A ground-state bootstrap for a spin-½ chain with XXZ, XYY, YY and X terms

Each site n ∈ ℤ has a spin ½, with Pauli matrices Xₙ, Yₙ, Zₙ, and

H = Σₙ [−XₙXₙ₊₁Zₙ₊₂ + XₙYₙ₊₁Yₙ₊₂ + 0.5 YₙYₙ₊₁ + 1.5 Xₙ].

Without a trial state, bound ⟨XₙZₙ₊₁⟩ and the energy per site, e, in every translation-invariant ground state.

Bounds are rounded outwards (lower ones down, upper ones up). Widths and percentages come from the printed bounds.

A ground state is stationary and no local operator A can lower its energy, so ⟨[H, A]⟩ = 0 and ⟨A†[H, A]⟩ ≥ 0. Here

[H, Xₙ] = 2i(−0.5Yₙ₋₁Zₙ − 0.5ZₙYₙ₊₁ − Xₙ₋₂Xₙ₋₁Yₙ − Xₙ₋₂Yₙ₋₁Zₙ − Xₙ₋₁ZₙYₙ₊₁),
[H, Yₙ] = 2i(1.5Zₙ + Xₙ₋₂Xₙ₋₁Xₙ − Xₙ₋₁ZₙZₙ₊₁ − ZₙXₙ₊₁Zₙ₊₂ + ZₙYₙ₊₁Yₙ₊₂),
[H, Zₙ] = 2i(−1.5Yₙ + 0.5Yₙ₋₁Xₙ + 0.5XₙYₙ₊₁ + Xₙ₋₂Yₙ₋₁Xₙ + Xₙ₋₁XₙYₙ₊₁ + Xₙ₋₁YₙZₙ₊₁ + YₙXₙ₊₁Zₙ₊₂ − YₙYₙ₊₁Yₙ₊₂).

A semidefinite program over locally translation-invariant density matrices on four spins gives only ⟨XₙZₙ₊₁⟩ ≥ −0.708. Each line adds one equation, or the real part of one inequality, rescaled and with its strings translated to the origin. It was picked for its gain and brevity, from up to 12 violated ones tried at that step. Its value at the previous optimum and the program's new bound follow. Any last steps that gained almost nothing are left out.
- A = Y₁X₂ − iZ₁X₂: ⟨3X₁ − 2X₁Z₂ + 2Y₁Y₂ − 3X₁X₂Z₃ + 3X₁Y₂Y₃⟩ ≤ −3 (was 1.41), and now ⟨XₙZₙ₊₁⟩ ≥ −0.536.
- A = X₁Y₂: ⟨Z₁ − X₁Z₂ + 2Z₁Z₂ − 2X₁X₃ + Y₁Z₂Y₃ + 2X₁X₂Y₃Y₄ + 2X₁Y₂Z₃Y₄ + 2X₁Z₂X₃Z₄ − 2X₁Z₂Y₃Y₄⟩ = 0 (was 1.28), and now ⟨XₙZₙ₊₁⟩ ≥ −0.476.
- A = Y₁X₂: ⟨Z₁ − 3Z₁X₂ + 2X₁Z₃ + 2Z₁Z₃ + Y₁Z₂Y₃ − 2X₁X₂X₃X₄⟩ = 0 (was 0.72), and now ⟨XₙZₙ₊₁⟩ ≥ −0.466.

Starting afresh from ⟨XₙZₙ₊₁⟩ ≤ 0.708:
- A = 2Z₁X₂ − iZ₁Y₂: ⟨9X₁ + 6X₁Z₂ + 5Y₁Y₂ − 5X₁X₂Z₃ + 8X₁Y₂Y₃ + 2Y₁Y₂Z₃ + 4X₁Y₂Y₃Z₄⟩ ≤ 0 (was 7.07), and now ⟨XₙZₙ₊₁⟩ ≤ 0.652.
- A = 2Y₁X₂ − iY₁Y₂ − iZ₁X₂: ⟨21X₁ + 6Z₁ + 4X₁Z₂ + 10Y₁Y₂ − 22X₁X₂Z₃ + 18X₁Y₂Y₃ − 8X₁X₂Z₃Z₄⟩ ≤ −12 (was −8.53), and now ⟨XₙZₙ₊₁⟩ ≤ 0.636.
- A = Y₁Z₂: ⟨X₁ − 2X₁Z₂ − 3Y₁Y₂ + 3Z₁Z₂ + 2X₁X₃ + Y₁X₂Y₃ + 2X₁X₂X₃Z₄ + 2Y₁Y₂X₃Z₄ − 2Y₁Y₂Y₃Y₄⟩ = 0 (was −1.19), and now ⟨XₙZₙ₊₁⟩ ≤ 0.617.
- A = Y₁ + Y₂ + iX₁X₂: ⟨X₁ + Y₁Y₂ − 8X₁X₂Z₃ + 2X₁Y₂Y₃ − 2X₁Z₂X₃ − 2Y₁Z₂Y₃ + 2Z₁Z₂Z₃ − 2X₁X₂X₄⟩ ≤ 0 (was 1.20), and now ⟨XₙZₙ₊₁⟩ ≤ 0.611.

Starting afresh from e ≤ 2.197:
- A = Y₁Y₂ − 3iY₁Z₂: ⟨30X₁ + 9X₁X₂ − 6X₁Z₂ + 15Y₁Y₂ − 29X₁X₂Z₃ + 20X₁Y₂Y₃ − 6X₁X₂Z₃X₄⟩ ≤ −9 (was 61.74), and now e ≤ 0.174.
- A = 2Y₁X₂ − 2iZ₁X₂ − Z₁Y₂: ⟨15X₁ + 6Z₁ − 2X₁Z₂ + 9Y₁Y₂ + 2Z₁X₂ − 13X₁X₂Z₃ + 16X₁Y₂Y₃ + 4X₁Z₂X₃ + 2Y₁Y₂Z₃ + 4X₁Y₂Y₃Z₄⟩ ≤ −12 (was 0.88), and now e ≤ −0.290.
- A = Y₁X₂ − iZ₁X₂: ⟨3X₁ − 2X₁Z₂ + 2Y₁Y₂ − 3X₁X₂Z₃ + 3X₁Y₂Y₃⟩ ≤ −3 (was −1.35), and now e ≤ −0.464.

The state may be averaged over complex conjugation and over the Pauli strings that commute with H, which settles many equations. With the remaining ones that fit the window (for single strings A within it), and the inequalities of all A on k adjacent spins, the bounds are as follows. Widths are those of e, relative to the estimate |e| ≈ 1.81999 from the trial state below.

spins | k | equations | ⟨XₙZₙ₊₁⟩ | e | width / |e| | time
3 | 1 | 1 | −0.640 to 0.707 | −1.987 to 0.315 | 126% | 0.06 s
4 | 2 | 5 | −0.455 to 0.432 | −1.855 to −0.716 | 63% | 0.1 s
5 | 3 | 22 | −0.425 to −0.339 | −1.8209 to −1.719 | 5.6% | 2 s
6 | 3 | 92 | −0.421 to −0.387 | −1.8207 to −1.773 | 2.6% | 32 s

A matrix-product state of bond dimension 32 has ⟨XₙZₙ₊₁⟩ = −0.4191 and proves e ≤ −1.81999. On five spins:

conditions | ⟨XₙZₙ₊₁⟩
equations only | −0.567 to 0.646
equations, k = 1 | −0.455 to 0.572
equations, k = 2 | −0.429 to 0.373
equations, k = 3 | −0.425 to −0.339
e ≤ −1.81999 only | −0.450 to −0.391
equations, k = 3, e ≤ −1.81999 | −0.4231 to −0.4158

The interval from commutators, of width 0.086, is 1.5 times wider than the one from the trial energy, of width 0.059. On five spins positivity alone gives e ≥ −1.8230, and commutators raise that to −1.8209, closing about 70% of its gap to −1.81999. Without a trial state, the best bounds are −0.421 ≤ ⟨XₙZₙ₊₁⟩ ≤ −0.387 and −1.8207 ≤ e ≤ −1.773. They come from the first table's row for six spins. The programs' certificates are not printed.